Free energy of the repulsive lattice gas on the square lattice

The infinite square lattice has a site at each integer (x,y). Bonds join sites that differ by (1,0) or (0,1). Each site holds n = 0 or 1 particles. The Boltzmann weight has a factor (1/3)^(nᵢnⱼ) for each bond. Bound κ = lim Z^(1/N), where Z sums these weights on a rectangle of N sites with free boundaries. The free energy per site is −kT ln κ.

Bounds are rounded outwards (lower ones down, upper ones up), and the gaps between them come from the printed numbers.

Let λₙ and μₙ be the growth factors of Z per row on an open strip and on a cylinder, with rows of n sites. Building Z column by column instead uses a matrix S that is symmetric, because the weights are mirror symmetric. Rayleigh's principle for S, with half of a strip as trial vector, gives κ^(n−m) ≥ λₙ/λₘ for odd m < n, and tr Sⁿ gives κⁿ ≤ μₙ for even n (Calkin–Wilf).

Each growth factor is the top eigenvalue of a transfer matrix T. Rows equivalent under spatial symmetry form one class. Entry (i, j) sums the weights of all rows of class j that can follow one of class i.

Strip of 1, on 0, 1: 3T = [3 3; 3 1], so λ₁ = (2 + √10)/3 ≈ 1.7208.
Strip of 2, on 00, 01, 11: 27T = [27 54 9; 27 36 3; 27 18 1] has the characteristic factor x³ − 64x² − 720x + 1944, so λ₂ ≈ 2.7201.
Cylinder of 2, joined both ways round, on 00, 01, 11: 81T = [81 162 9; 81 108 3; 81 54 1] maps (19, 15, 11) to (4068, 3192, 2360), so 3192/15 ≤ 81μ₂ ≤ 2360/11. Numerically, μ₂ ≈ 2.6346.
Strip of 3, on 000, 001, 010, 011, 101, 111: 243T = [243 486 243 162 243 27; 243 324 243 108 81 9; 243 486 81 54 243 9; 243 324 81 36 81 3; 243 162 243 54 27 3; 243 162 81 18 27 1] maps (19, 14, 15, 11, 11, 8) to (19737, 14949, 15975, 11679, 11445, 8603), so 19737/19 ≤ 243λ₃ ≤ 8603/8. Numerically, λ₃ ≈ 4.3434.
Cylinder of 3, on 000, 001, 011, 111: 729T = [729 2187 729 27; 729 1701 405 9; 729 1215 189 3; 729 729 81 1] maps (39, 31, 24, 18) to (114210, 91044, 70686, 52992), so 114210/39 ≤ 729μ₃ ≤ 70686/24. Numerically, μ₃ ≈ 4.0265.
Strip of 4, on 0000, 0001, 0010, 0011, 0101, 0110, 0111, 1001, 1011, 1111: 2187T = [2187 4374 4374 1458 4374 729 486 2187 1458 81; 2187 2916 4374 972 2916 729 324 729 486 27; 2187 4374 2916 972 2916 243 162 2187 972 27; 2187 2916 2916 810 1458 243 108 729 324 9; 2187 2916 2916 486 2430 243 108 729 324 9; 2187 4374 1458 486 1458 81 54 2187 486 9; 2187 2916 1458 324 972 81 36 729 162 3; 2187 1458 4374 486 1458 729 162 243 162 9; 2187 1458 2916 324 972 243 54 243 108 3; 2187 1458 1458 162 486 81 18 243 54 1] maps (42, 32, 34, 25, 26, 26, 19, 24, 19, 14) to (640224, 486216, 511812, 374616, 391788, 396432, 291516, 368352, 286296, 214088), so 374616/25 ≤ 2187λ₄ ≤ 368352/24. Numerically, λ₄ ≈ 6.9269.
Cylinder of 4, on 0000, 0001, 0011, 0101, 0111, 1111: 6561T = [6561 26244 8748 13122 2916 81; 6561 21870 5832 8748 1458 27; 6561 17496 3888 4374 648 9; 6561 17496 2916 7290 648 9; 6561 13122 1944 2916 270 3; 6561 8748 972 1458 108 1] maps (59, 47, 36, 38, 28, 21) to (2517480, 1998756, 1533924, 1609740, 1192248, 891696), so 1609740/38 ≤ 6561μ₄ ≤ 2517480/59. Numerically, μ₄ ≈ 6.4834.

Each eigenvalue lies between a Rayleigh quotient and the largest ratio (Tv)ᵢ/vᵢ of a positive vector (Collatz–Wielandt), and what follows uses those enclosures unrounded, or the exact values. The table takes the best m, and gives the least gap so far in ln κ over the estimated entropy, Δ ≈ 0.547 per site.
n | m | κ ≥ | κ ≤ | gap/Δ | time
2 | 1 | 1.5807 | 1.6232 | 4.9% | <0.01 s
3 | 1 | 1.5887 | – | 3.9% | <0.01 s
4 | 3 | 1.59479 | 1.59570 | 0.10% | <0.01 s
5 | 3 | 1.59491 | – | 0.091% | <0.01 s
6 | 5 | 1.595009 | 1.595038 | 0.0033% | <0.01 s
7 | 5 | 1.595010 | – | 0.0032% | <0.01 s
8 | 7 | 1.5950122 | 1.5950136 | 0.00016% | <0.01 s
9 | 7 | 1.5950122 | – | 0.00016% | <0.01 s
10 | 9 | 1.595012320 | 1.595012383 | 7.2×10⁻⁶% | 0.01 s
11 | 9 | 1.595012320 | – | 7.2×10⁻⁶% | <0.01 s
12 | 11 | 1.5950123209 | 1.5950123244 | 4.0×10⁻⁷% | 0.05 s

Parity matters here: λ₃/λ₂ = 1.5968 exceeds κ and μ₃^(1/3) = 1.5909 is below κ.

Altogether 0.4668814609 ≤ ln κ ≤ 0.4668814632. With all weights raised to the powers 1 ∓ 0.0002, μ₁₂ gives κ ≤ 1.5950379207 and κ ≤ 1.5949867364. As ln κ is convex in that power, chords to κ ≥ 1.5950123209 bound its slope, the mean log weight per site: −0.080249 ≤ ⟨ln w⟩ ≤ −0.080202. So the entropy has 0.547083 ≤ ln κ − ⟨ln w⟩ ≤ 0.547131.